A one-dimensional mixture of three Bose gases and two Fermi gases with contact repulsion

Spinless particles fill an infinite line, with ħ = 1, total density 1 and pair potentials λc δ(x − x′). We bound the ground-state energy per particle, E, at λ = 0.05, 0.2, 1 and 5.

Species | Density | Mass | c with A | c with B | c with C | c with D | c with E
A (boson) | 0.1 | 1 | 5 | 2 | 6 | 2 | 1
B (boson) | 0.1 | 5 | 2 | 5 | 6 | 1 | 0
C (boson) | 0.2 | 5 | 6 | 6 | 8 | 4 | 0
D (fermion) | 0.5 | 5 | 2 | 1 | 4 | – | 1
E (fermion) | 0.1 | 4 | 1 | 0 | 0 | 1 | –

Bounds on E and e(γ) are rounded outwards (lower ones down, upper ones up). Gaps come from the printed numbers.

A Lieb–Liniger gas of density n, inverse mass μ and coupling g has the energy density μn³e(γ)/2, with γ = g/(μn). Here e rises from γ at weak coupling to π²/3, and is enclosed from its integral equation, at the unrounded γ. The lowest state of any symmetry is bosonic, so this is a lower bound for any set of species that share μ and g. Split H into such pieces, where the μ's of those that hold a species add to at most its 1/mass, and the g's of those that hold a pair to at most its λc. The pieces' energies add to a lower bound. Like fermions never meet, so their coupling counts as ∞.

λ | Piece | n | μ | g | γ | e(γ) ≥ | Energy
0.05 | ABC | 0.4 | 0.095 | 0.1 | 2.63 | 1.250 | 0.00380
0.05 | ACD | 0.8 | 0.027 | 0.1 | 4.63 | 1.705 | 0.01178
0.05 | BCD | 0.8 | 0.014 | 0.05 | 4.46 | 1.675 | 0.00600
0.05 | AE | 0.2 | 0.11 | 0.05 | 2.27 | 1.141 | 0.00050
0.05 | BC | 0.3 | 0.055 | 0.1 | 6.06 | 1.926 | 0.00143
0.05 | CD | 0.7 | 0.009 | 0.05 | 7.94 | 2.140 | 0.00330
0.05 | DE | 0.6 | 0.006 | 0.05 | 13.9 | 2.526 | 0.00164
0.05 | D | 0.5 | 0.144 | ∞ | ∞ | 3.289 | 0.02960
0.05 | E | 0.1 | 0.134 | ∞ | ∞ | 3.289 | 0.00022
So E ≥ 0.0582. Unused coupling: AC 0.1, BC 0.05.
0.2 | ABCD | 0.9 | 0.059 | 0.2 | 3.77 | 1.535 | 0.0330
0.2 | ABC | 0.4 | 0.031 | 0.13 | 10.5 | 2.343 | 0.0023
0.2 | ACD | 0.8 | 0.047 | 0.2 | 5.32 | 1.819 | 0.0219
0.2 | AB | 0.2 | 0.11 | 0.0688 | 3.13 | 1.384 | 0.0006
0.2 | AE | 0.2 | 0.226 | 0.2 | 4.42 | 1.667 | 0.0015
0.2 | CD | 0.7 | 0.0624 | 0.4 | 9.16 | 2.247 | 0.0240
0.2 | DE | 0.6 | 0.024 | 0.2 | 13.9 | 2.526 | 0.0065
0.2 | A | 0.1 | 0.527 | 0.2012 | 3.82 | 1.546 | 0.0004
0.2 | C | 0.2 | 0.0006 | 0.67 | 5580 | 3.287 | 8×10⁻⁶
0.2 | D | 0.5 | 0.0076 | ∞ | ∞ | 3.289 | 0.0016
So E ≥ 0.091. Unused coupling: AB 0.0012, AC 0.67, BB 0.6012, BC 0.87.
1 | ABCD | 0.9 | 0.12 | 1 | 9.26 | 2.255 | 0.0986
1 | ACD | 0.8 | 0.069 | 1 | 18.1 | 2.674 | 0.0472
1 | AB | 0.2 | 0.0787 | 0.85 | 54.0 | 3.059 | 0.0010
1 | AE | 0.2 | 0.25 | 1 | 20.0 | 2.724 | 0.0027
1 | CD | 0.7 | 0.01 | 2 | 286 | 3.244 | 0.0056
1 | A | 0.1 | 0.4823 | 1.15 | 23.8 | 2.803 | 0.0007
1 | B | 0.1 | 0.0013 | 3.15 | 24200 | 3.288 | 2×10⁻⁶
1 | C | 0.2 | 0.001 | 4 | 20000 | 3.288 | 0.00001
1 | D | 0.5 | 0.001 | ∞ | ∞ | 3.289 | 0.0002
So E ≥ 0.156. Unused coupling: AB 0.15, AC 4, BC 5, DE 1.
5 | ABCD | 0.9 | 0.2 | 5 | 27.8 | 2.8650 | 0.20886
5 | AE | 0.2 | 0.25 | 5 | 100 | 3.1621 | 0.00316
5 | A | 0.1 | 0.55 | 15 | 273 | 3.2421 | 0.00089
So E ≥ 0.212. Unused coupling: AB 5, AC 25, AD 5, BB 20, BC 25, CC 35, CD 15, DE 5.

From above, a group of species shares one Lieb–Liniger wavefunction, with μ averaged over its particles and g over its pairs. Groups that overlap are independent, and add the mean field λc n n′ for each two of their species. Separate domains divide the line; n is then the density inside one, and its energy is weighted by its share.

λ | Group | Domain (share) | n | μ | g | γ | e(γ) ≤ | Energy
0.05 | A | 1 (1) | 0.1 | 1 | 0.25 | 2.50 | 1.212 | 0.00061
0.05 | BC | 1 (1) | 0.3 | 0.2 | 61/180 | 5.65 | 1.870 | 0.00505
0.05 | D | 1 (1) | 0.5 | 0.2 | ∞ | ∞ | 3.290 | 0.04113
0.05 | E | 1 (1) | 0.1 | 0.25 | ∞ | ∞ | 3.290 | 0.00041
Mean field adds 0.03750, so E ≤ 0.0847.
0.2 | AB | 1 (0.75) | 4/15 | 0.6 | 0.7 | 4.38 | 1.659 | 0.0071
0.2 | D | 1 (0.75) | 2/3 | 0.2 | ∞ | ∞ | 3.290 | 0.0731
0.2 | C | 2 (0.25) | 0.8 | 0.2 | 1.6 | 10.0 | 2.311 | 0.0296
0.2 | E | 2 (0.25) | 0.4 | 0.25 | ∞ | ∞ | 3.290 | 0.0066
Mean field adds 0.0400, so E ≤ 0.157.
1 | A | 1 (0.15) | 2/3 | 1 | 5 | 7.50 | 2.097 | 0.0466
1 | BC | 2 (0.31) | 30/31 | 0.2 | 61/9 | 35.0 | 2.946 | 0.0828
1 | E | 2 (0.31) | 10/31 | 0.25 | ∞ | ∞ | 3.290 | 0.0043
1 | D | 3 (0.54) | 25/27 | 0.2 | ∞ | ∞ | 3.290 | 0.1410
So E ≤ 0.275.
5 | A | 1 (0.17) | 10/17 | 1 | 25 | 42.5 | 3.002 | 0.0519
5 | BC | 2 (0.31) | 30/31 | 0.2 | 305/9 | 175 | 3.216 | 0.0904
5 | E | 2 (0.31) | 10/31 | 0.25 | ∞ | ∞ | 3.290 | 0.0043
5 | D | 3 (0.52) | 25/26 | 0.2 | ∞ | ∞ | 3.290 | 0.1521
So E ≤ 0.299.

Method | λ = 0.05 | λ = 0.2 | λ = 1 | λ = 5
E ≥, pieces of one species (0.05 s per λ) | 0.0442 | 0.045 | 0.045 | 0.046
E ≥, pieces of up to two species (0.2 s) | 0.0532 | 0.075 | 0.104 | 0.116
E ≥, pieces of up to three species (0.2 s) | 0.0582 | 0.090 | 0.141 | 0.166
E ≥, pieces of up to four species (0.3 s) | 0.0582 | 0.091 | 0.156 | 0.212
E ≥, pieces of up to five species (0.3 s) | 0.0582 | 0.091 | 0.156 | 0.212
E ≤, all independent | 0.0878 | 0.220 | 0.916 | 4.397
E ≤, one group | 0.4689 | 0.469 | 0.469 | 0.469
E ≤, all apart | 0.2000 | 0.287 | 0.372 | 0.404
E ≤, best grouping | 0.0847 | 0.157 | 0.275 | 0.299
best gap/upper bound | 31% | 42% | 43% | 29%